Consistent marginals for the spin-1 Heisenberg J₁–J₂ chain with a field along x

Each site n ∈ ℤ has a spin Sₙ of length 1 (ħ = 1), and

H = Σₙ [−Sₙ·Sₙ₊₁ + 1.5 Sₙ·Sₙ₊₂ − 2 Sˣₙ].

Bound the ground-state energy per site, e, by requiring a cluster's density matrix to look translation invariant.

Gaps and percentages come from the printed, rounded numbers. A tiny safety margin can put a bound just below a level that is a round number.

On S₁…S₄, sharing each term equally among its copies gives

K = −(1/3) (S₁·S₂ + S₂·S₃ + S₃·S₄) + (3/4) (S₁·S₃ + S₂·S₄) − (1/2) (Sˣ₁ + Sˣ₂ + Sˣ₃ + Sˣ₄),

whose translates add up to H. The lowest of the 81 levels of K is −3.0718. So e ≥ −3.0718 (bounds are verified and rounded outwards). Averaged over translations, the true state has the same reduced density matrix (marginal) on S₁S₂S₃ and S₂S₃S₄, and minimizing ⟨K⟩ under that condition raises the bound to −3. To see what matters, each row below requires one more operator to have the same mean on all its copies in the cluster. Each was picked for its gain and simplicity, from up to 13 tried at that step.

operator | copies' means in the previous optimal density matrix | e ≥ | part of the full gain so far
Sₙ·Sₙ₊₁ | 0.40, −0.43, 0.40 | −3 | 100%

The multipliers of these conditions add terms that cancel between translates. Rounded, they give the certificate

K′ = −0.25 S₁·S₂ − 0.5 S₂·S₃ − 0.25 S₃·S₄ + 0.75 S₁·S₃ + 0.75 S₂·S₄ − 0.5 Sˣ₁ − 0.5 Sˣ₂ − 0.5 Sˣ₃ − 0.5 Sˣ₄.

The lowest of the 81 levels of K′ is −3.00000. So e ≥ −3.00001. The last row's −3 was confirmed in exact arithmetic, in a separate certificate.

Matrix-product states of bond dimension χ give e ≤ −2.174 (χ = 2), −2.340 (χ = 4), −2.369 (χ = 8), −2.379 (χ = 16) and −2.384 (χ = 32). The best product state found has −2.063, so the correlation energy is about 0.321. The table's three lower bounds impose no condition, equal means for the terms of H, and equal marginals. The gap from the third to −2.384 is given relative to the correlation energy.

cluster | states | no condition | terms of H | marginals | gap | time
S₁S₂S₃ | 27 | −11/3 | −3 | −3 | 192% | 0.03 s
S₁…S₄ | 81 | −3.0718 | −3 | −3 | 192% | 0.1 s

Hence −3 ≤ e ≤ −2.384. The lower bound comes from the marginals on S₁S₂S₃, by a separate certificate that is not printed. On S₁…S₄, operators outside H add nothing to the digits of −3.

uncertified mean | optimum on 4 spins | trial state
Sₙ·Sₙ₊₁ | 0.000 | 0.176
Sₙ·Sₙ₊₂ | −2.000 | −1.047
Sˣₙ | 0.000 | 0.319

The optimum has entropy under 0.01 bits on S₁…S₄ but 1.58 on S₁S₂S₃, a drop that no translation-invariant state can have.

With coefficient g on O = Sˣₙ, equal marginals within S₁…S₄ and freshly optimized trial states with χ ≤ 16 give:

g | e ≥ | e ≤ | product state | gap | ⟨O⟩ at the optimum | in the trial state
−0.5 | −3.001 | −2.123 | −1.613 | 172% | 0.000 | 0.001
−1 | −3.001 | −2.160 | −1.703 | 184% | 0.000 | 0.119
−2 | −3 | −2.379 | −2.063 | 197% | 0.000 | 0.323
−3 | −3.251 | −2.820 | −2.663 | 275% | 0.500 | 0.568
−4 | −3.751 | −3.517 | −3.503 | 17× | 0.500 | 0.837